Borromean windows of AAABC and its parts, in Morse wells

Particles move in the three-dimensional continuum at zero total momentum, with H = Σkᵢpᵢ² + gΣxᵢⱼ v(rᵢⱼ), p = −i∇ and v(r) = 2 exp(−2r) − exp(−r). Here k = ħ²/2m is 1 for A, 1 for B and 1/10 for C, and x is 1 for AA, 1 for AB, 0.39 for AC and 0 for BC. Like particles are bosons. For AAA, AAB, AAC, ABC, AAAB, AAAC, AABC and AAABC, numbered as written, bound the critical g above which H has negative spectrum. Which can be bound while none of their parts is?

Bounds are rounded outwards (lower ones down, upper ones up), which can only narrow a proved window. The table's ratios come from the printed bounds, and are also rounded outwards.

Counting nodes at zero energy shows that p² + gv first binds at g₀ ∈ [2.3818, 2.3819]. So a pair binds at g₀(kᵢ + kⱼ)/x, which is in [4.763, 4.764] for AA, [4.763, 4.764] for AB and [6.717, 6.719] for AC.
If the kinetic energy T is at least Σaᵢⱼpᵢⱼ², with each pᵢⱼ conjugate to rᵢⱼ, then H ≥ 0 for g ≤ g₀ min(a/x). The naive shares (kᵢ + kⱼ)/(number of bodies − 1) drop each pair's overall motion, and Hall and Post's (kᵢ + kⱼ)(mᵢ + mⱼ)/Σm do not. Better still, take a simplex with squared edges Dᵢⱼ, put (Dⱼₗ − Dᵢₗ)/2Dᵢⱼ of each spectator's pₗ into pᵢⱼ, match T whenever pᵢ = −pⱼ and the rest vanish, and tune D until a is nearly proportional to x. Shares and their equations are exact rationals, used unrounded, and decimals of a/x are rounded down. In the other direction, a trial state has negative energy above g = ⟨T⟩/⟨−Σxv⟩.

AAA. For AA, the naive a/x = 1 gives 2.381, and Hall and Post's 4/3 gives 3.175.

AAB. For AA and AB, the naive a/x = (1, 1) gives 2.381, and Hall and Post's (4/3, 4/3) gives 3.175. Edges D₁₂ = 1 and D₁₃ = 1 give p₁₂ = (p₁ − p₂)/2 and p₁₃ = (p₁ − p₃)/2. Matching needs
a₁₂ + (1/2) a₁₃ = 2
(1/4) a₁₂ + (5/4) a₁₃ = 2
so T = (4/3) p₁₂² + (4/3) (p₁₃² + p₂₃²). Now a/x ≥ (4/3, 4/3), and nothing binds up to 3.175.

AAC. For AA and AC, the naive a/x = (1, 55/39) gives 2.381, and Hall and Post's (1/3, 2.585) gives only 0.793. Edges D₁₂ = 31 and D₁₃ = 26 give p₁₂ = (p₁ − p₂)/2 and p₁₃ = (p₁ − p₃)/2 − (5/52)p₂. Matching needs
a₁₂ + 0.7108 a₁₃ ≈ 2
(1/4) a₁₂ + 1.1631 a₁₃ ≈ 1.1
so T ≈ 1.567 p₁₂² + 0.6089 (p₁₃² + p₂₃²). Now a/x ≥ (1.567, 1.561), and nothing binds up to 3.717.

ABC. For AB and AC, the naive a/x = (1, 55/39) gives 2.381, and Hall and Post's (1/3, 2.585) gives only 0.793. Edges D₁₂ = 30, D₁₃ = 51 and D₂₃ = 56 give p₁₂ = (p₁ − p₂)/2 + (1/12)p₃, p₁₃ = (p₁ − p₃)/2 + (13/51)p₂ and p₂₃ = (p₂ − p₃)/2 + (3/16)p₁. Matching needs
a₁₂ + 0.0601 a₁₃ + 0.0977 a₂₃ ≈ 2
0.1736 a₁₂ + a₁₃ + 0.4727 a₂₃ ≈ 1.1
0.3403 a₁₂ + 0.5699 a₁₃ + a₂₃ ≈ 1.1
so T ≈ 1.954 p₁₂² + 0.7598 p₁₃² + 0.002077 p₂₃². Now a/x ≥ (1.954, 1.948), and nothing binds up to 4.639.

AAAB. For AA and AB, the naive a/x = (2/3, 2/3) gives 1.587, and Hall and Post's (1, 1) gives 2.381. Edges D₁₂ = 1 and D₁₄ = 1 give p₁₂ = (p₁ − p₂)/2 and p₁₄ = (p₁ − p₄)/2. Matching needs
(3/2) a₁₂ + (1/2) a₁₄ = 2
(1/2) a₁₂ + (3/2) a₁₄ = 2
so T = (p₁₂² + p₁₃² + p₂₃²) + (p₁₄² + p₂₄² + p₃₄²). Now a/x ≥ (1, 1), and nothing binds up to 2.381.

AAAC. For AA and AC, the naive a/x = (2/3, 0.9401) gives 1.587, and Hall and Post's (4/13, 2.386) gives only 0.732. Edges D₁₂ = 24 and D₁₄ = 19 give p₁₂ = (p₁ − p₂)/2 and p₁₄ = (p₁ − p₄)/2 − (5/38)(p₂ + p₃). Matching needs
(3/2) a₁₂ + 0.7978 a₁₄ ≈ 2
(1/2) a₁₂ + 1.2715 a₁₄ ≈ 1.1
so T ≈ 1.104 (p₁₂² + p₁₃² + p₂₃²) + 0.4309 (p₁₄² + p₂₄² + p₃₄²). Now a/x ≥ (1.104, 1.104), and nothing binds up to 2.629.

AABC. For AA, AB and AC, the naive a/x = (2/3, 2/3, 0.9401) gives 1.587, and Hall and Post's (4/13, 4/13, 2.386) gives only 0.732. Edges D₁₂ = 53, D₁₃ = 58, D₁₄ = 50 and D₃₄ = 60 give p₁₂ = (p₁ − p₂)/2, p₁₃ = (p₁ − p₃)/2 + (5/116)p₂ + (5/58)p₄, p₁₄ = (p₁ − p₄)/2 − (3/100)p₂ + (1/50)p₃ and p₃₄ = (p₃ − p₄)/2 − (1/15)(p₁ + p₂). Matching needs
a₁₂ + 0.4175 a₁₃ + 0.5618 a₁₄ ≈ 2
(1/4) a₁₂ + 1.2950 a₁₃ + 0.2329 a₁₄ + 0.3211 a₃₄ ≈ 2
(1/4) a₁₂ + 0.1731 a₁₃ + 1.2209 a₁₄ + 0.1878 a₃₄ ≈ 1.1
0.6873 a₁₃ + 0.5408 a₁₄ + a₃₄ ≈ 1.1
so T ≈ 1.222 p₁₂² + 1.222 (p₁₃² + p₂₃²) + 0.4773 (p₁₄² + p₂₄²) + 0.001800 p₃₄². Now a/x ≥ (1.221, 1.222, 1.223), and nothing binds up to 2.908.

AAABC. For AA, AB and AC, the naive a/x = (1/2, 1/2, 0.7051) gives 1.190, and Hall and Post's (2/7, 2/7, 2.216) gives only 0.680. Edges D₁₂ = 60, D₁₄ = 65, D₁₅ = 51 and D₄₅ = 60 give p₁₂ = (p₁ − p₂)/2, p₁₄ = (p₁ − p₄)/2 + (1/26)(p₂ + p₃) + (9/130)p₅, p₁₅ = (p₁ − p₅)/2 − (3/34)(p₂ + p₃) − (5/102)p₄ and p₄₅ = (p₄ − p₅)/2 − (7/60)(p₁ + p₂ + p₃). Matching needs
(3/2) a₁₂ + 0.4260 a₁₄ + 0.6920 a₁₅ ≈ 2
(1/2) a₁₂ + 1.5799 a₁₄ + 0.3045 a₁₅ + 0.3803 a₄₅ ≈ 2
(1/2) a₁₂ + 0.1875 a₁₄ + 1.3391 a₁₅ + 0.1469 a₄₅ ≈ 1.1
0.9721 a₁₄ + 0.6101 a₁₅ + a₄₅ ≈ 1.1
so T ≈ 0.9120 (p₁₂² + p₁₃² + p₂₃²) + 0.9090 (p₁₄² + p₂₄² + p₃₄²) + 0.3536 (p₁₅² + p₂₅² + p₃₅²) + 0.0006774 p₄₅². Now a/x ≥ (0.9120, 0.9089, 0.9066), and nothing binds up to 2.159.

Sums of correlated Gaussians (their number and time in brackets) give upper bounds. A cluster also has negative spectrum once any part of it does, which gives the better upper bound 4.764 for ABC (from AB). The last column is the critical g relative to the g at which one of the cluster's pairs first binds, so it is at most 1.
cluster | critical g ≥ | ≤, small basis | ≤, large basis | ratio
AAA | 3.175 | 3.798 (8, 0.4 s) | 3.788 (32, 5.3 s) | [0.666, 0.796]
AAB | 3.175 | 3.821 (8, 0.2 s) | 3.789 (32, 2.1 s) | [0.666, 0.796]
AAC | 3.717 | 4.464 (8, 0.2 s) | 4.419 (32, 1.9 s) | [0.780, 0.928]
ABC | 4.639 | 4.835 (8, 0.1 s) | 4.773 (32, 0.6 s) | [0.973, 1.000]
AAAB | 2.381 | 3.045 (6, 0.4 s) | 3.016 (28, 9.3 s) | [0.499, 0.634]
AAAC | 2.629 | 3.351 (6, 0.3 s) | 3.323 (28, 8.5 s) | [0.551, 0.698]
AABC | 2.908 | 3.654 (10, 0.3 s) | 3.616 (48, 7.8 s) | [0.610, 0.760]
AAABC | 2.159 | 2.835 (6, 0.7 s) | 2.807 (28, 17 s) | [0.453, 0.590]
AAA is bound with no bound part for 3.788 < g ≤ 4.763. AAB is bound with no bound part for 3.789 < g ≤ 4.763. AAC is bound with no bound part for 4.419 < g ≤ 4.763. For ABC no window below the pair's 4.763 is proved. AAAB is bound with no bound part for 3.016 < g ≤ 3.175. AAAC has negative spectrum before any pair does, but AAA is only excluded up to 3.175, so which of them binds first is undecided. AABC has negative spectrum before any pair does, but AAB is only excluded up to 3.175, so which of them binds first is undecided. AAABC has negative spectrum before any pair does, but AAAB is only excluded up to 2.381, so which of them binds first is undecided.